A lower bound from overlapping impurity models for a C₁₄H₁₂ dianion with two hexagons in the Hubbard model

The neutral parent is C₁₄H₁₂, with the SMILES C=CC1=CC2=C(C=C1)C=CC(=C)C2=C. Its 14 carbons, numbered in that order, have one π orbital each, and the 15 bonds are 1–2–…–8, 9–10–11–12, 13–14, 3–8, 5–13, 6–9 and 11–13. The Hamiltonian is H = −Σ tᵢⱼhᵢⱼ + U Σ nᵢ↑nᵢ↓, where hᵢⱼ = Σσ (c†ᵢσ cⱼσ + h.c.) hops along a bond. The hopping tᵢⱼ is 1.1 on 1–2, 9–10, 11–12 and 13–14, 0.9 on 2–3, 5–13, 6–9, 10–11 and 11–13, and 1 on the other bonds, with U = 1.5.

We bound E₀, the lowest energy of this finite lattice model with 16 π electrons, by writing H as small impurity models plus free electrons.

Bounds are rounded outwards (lower ones down, upper ones up). Gaps and their percentages come from the printed numbers.

The Hückel levels are ±2.352, ±1.903, ±1.502, ±1.337, ±0.952, ±0.767 and ±0.446, so 16 free electrons close a shell below a gap of 0.321. The best determinant found, which breaks spin symmetry with |n↑ − n↓| up to 0.13, gives −10.708 and a matrix-product state of bond dimension 320 gives E₀ ≤ −11.221. The difference, 0.513, serves as the correlation energy.

Let P be the spin-summed density matrix of free electrons at a temperature τ. For τ = 0.3, the best of seven tried for single atoms, the chemical potential is 0.48 and the occupations, each rounded from its full value, are over 1.99 (×4), 1.98, 1.97, 1.91, 1.05, 0.55, 0.34, 0.11, 0.06, 0.02 and under 0.01. In P, atom i is tied to just one other orbital, its bath fᵢ ∝ Σ Pᵢⱼcⱼ over j ≠ i. Since 1.5n↑n↓ = 0.75(n − 1)² + 0.75(n − 1), we take from H, for each atom, the two-orbital piece 0.75(nᵢ − 1)² − vΣσ(c†ᵢσfᵢσ + h.c.) + a(nᵢ − 1) + b(Σσ f†ᵢσfᵢσ − 1), with fᵢ normalized. What remains has no interaction, and the lowest energies of all the parts add up to a lower bound, although the fᵢ overlap. A piece's lowest energy is taken over all electron numbers. Below, fᵢ is row i of 100P, rounded and without its smallest entries; v, a and b are tuned; and the slack is the piece's mean in the trial state less its bound.

atom | fᵢ ∝ | v | a | b | energy ≥ | slack
1 | 78c₂ − 12c₄ − 12c₈ − 11c₃ + 5c₇ + 4c₅ + 4c₆ − 4c₉ − 3c₁₄ | 0.32 | −0.58 | −0.21 | −0.3982 | 0.046
2 | 78c₁ + 43c₃ − 7c₇ − 6c₄ − 6c₅ + 5c₆ − 5c₈ + 3c₉ − 3c₁₀ | 0.5 | −0.62 | −0.41 | −0.7083 | 0.045
3 | 55c₄ + 54c₈ + 43c₂ − 16c₆ − 11c₁ − 6c₇ + 6c₉ − 6c₁₃ − 5c₅ + 5c₁₄ + 4c₁₀ | 0.39 | −0.53 | −0.29 | −0.5038 | 0.055
4 | 57c₅ + 55c₃ − 19c₇ − 12c₁ − 11c₁₄ − 7c₁₃ − 6c₂ − 5c₉ − 4c₆ − 4c₈ + 4c₁₀ − 4c₁₁ | 0.45 | −0.61 | −0.35 | −0.6174 | 0.061
5 | 57c₄ + 50c₆ + 41c₁₃ − 18c₈ − 13c₁₀ − 12c₁₄ − 6c₂ − 6c₁₂ − 5c₃ − 5c₉ + 4c₁ | 0.47 | −0.56 | −0.38 | −0.6447 | 0.046
6 | 54c₇ + 50c₅ + 47c₉ − 16c₃ − 12c₁₁ − 9c₁₀ + 9c₁₂ − 7c₈ − 7c₁₄ + 5c₂ + 4c₁ − 4c₄ − 3c₁₃ | 0.39 | −0.55 | −0.29 | −0.5061 | 0.046
7 | 64c₈ + 54c₆ − 19c₄ − 9c₁₀ − 8c₉ − 7c₂ − 6c₃ + 5c₁ + 4c₁₁ + 3c₁₂ − 3c₁₃ | 0.46 | −0.64 | −0.36 | −0.6416 | 0.051
8 | 64c₇ + 54c₃ − 18c₅ − 12c₁ − 8c₉ − 7c₆ − 5c₂ − 5c₁₂ − 4c₄ + 4c₁₀ + 4c₁₁ + 4c₁₃ + 3c₁₄ | 0.43 | −0.59 | −0.33 | −0.5799 | 0.038
9 | 70c₁₀ + 47c₆ − 13c₁₃ − 11c₁₂ + 10c₁₄ − 8c₇ − 8c₈ − 8c₁₁ + 6c₃ − 5c₄ − 5c₅ − 4c₁ + 3c₂ | 0.39 | −0.52 | −0.22 | −0.5113 | 0.045
10 | 70c₉ + 45c₁₁ − 15c₁₂ − 13c₅ − 9c₆ − 9c₇ − 7c₁₄ + 4c₃ + 4c₄ + 4c₈ − 3c₂ | 0.35 | −0.57 | −0.25 | −0.4458 | 0.049
11 | 69c₁₂ + 45c₁₀ + 39c₁₃ − 12c₆ − 10c₁₄ − 8c₉ − 4c₄ + 4c₇ + 4c₈ | 0.58 | −0.46 | −0.25 | −0.8537 | 0.042
12 | 69c₁₁ − 15c₁₀ − 13c₁₄ − 11c₉ − 10c₁₃ + 9c₆ − 6c₅ − 5c₈ + 3c₇ | 0.25 | −0.65 | −0.15 | −0.3055 | 0.044
13 | 70c₁₄ + 41c₅ + 39c₁₁ − 13c₉ − 10c₁₂ − 7c₄ − 6c₃ + 4c₈ − 3c₆ − 3c₇ | 0.51 | −0.59 | −0.42 | −0.7183 | 0.047
14 | 70c₁₃ − 13c₁₂ − 12c₅ − 11c₄ + 10c₉ − 10c₁₁ − 7c₆ − 7c₁₀ + 5c₃ − 3c₁ + 3c₈ | 0.28 | −0.64 | −0.18 | −0.3504 | 0.053

The 14 pieces add up to at least −7.785. H's one-body matrix less theirs has eigenvalues e = −0.637, −0.184, 0.165, 0.375, 0.696, 0.881, 0.951, 0.952, 0.955, 1.029, 1.335, 1.500, 1.849 and 2.333, and the remainder is Σ e(n − 1) over those orbitals, plus (U/2)(16 − 14) = 1.5. With 16 electrons Σ e(n − 1) is at least −5.802, so E₀ ≥ 1.5 − 5.802 − 7.785 = −12.087. The 14 pieces' slacks add up to 0.668, which is 77% of the 0.866 between this and the upper bound. The pieces take so much hopping that the gap at the Fermi level shrinks from 0.321 to almost nothing in the remainder.

With P unrounded, τ sets how far the baths reach. A piece can also be a bond with its baths (orthogonalized to it and each other), any one-body terms and tuned shares of U. Each bound is found and verified in about 0.3 s for atoms and 1.2 s for bonds, and gaps are shares of the correlation energy.

τ | neighbours' share of Σ Pᵢⱼ², i ≠ j | E₀ ≥ from 14 atoms | gap | E₀ ≥ from 15 bonds | gap
0.1 | 85% | −12.614 | 272% | −11.591 | 72%
0.2 | 90% | −12.197 | 190% | −11.578 | 70%
0.3 | 92% | −12.057 | 163% | −11.556 | 65%
0.5 | 95% | −12.075 | 166% | −11.563 | 67%
0.7 | 97% | −12.148 | 181% | −11.597 | 73%
1 | 99% | −12.270 | 204% | −11.645 | 83%
2 | 99.8% | −12.416 | 233% | −11.721 | 97%

Without baths, the bounds and gaps are −14.627 (664%) for atoms, −13.324 (410%) for bonds, −12.471 (244%) for triples and −11.929 (138%) for connected sets of four. At best, −11.556 ≤ E₀ ≤ −11.221. At other U, the best of those temperatures give:

U | best determinant | E₀ ≤ | τ | E₀ ≥ from atoms | gap | τ | E₀ ≥ from bonds | gap
0.5 | −15.313 | −15.371 | 0.2 | −15.605 | 403% | 0.1 | −15.432 | 105%
1 | −13.008 | −13.238 | 0.3 | −13.748 | 222% | 0.1 | −13.424 | 81%
2 | −8.445 | −9.314 | 0.5 | −10.473 | 133% | 0.5 | −9.796 | 55%
4 | −0.529 | −2.622 | 1 | −4.827 | 105% | 1 | −3.630 | 48%
8 | 10.315 | 8.019 | 2 | 4.538 | 152% | 1 | 6.521 | 65%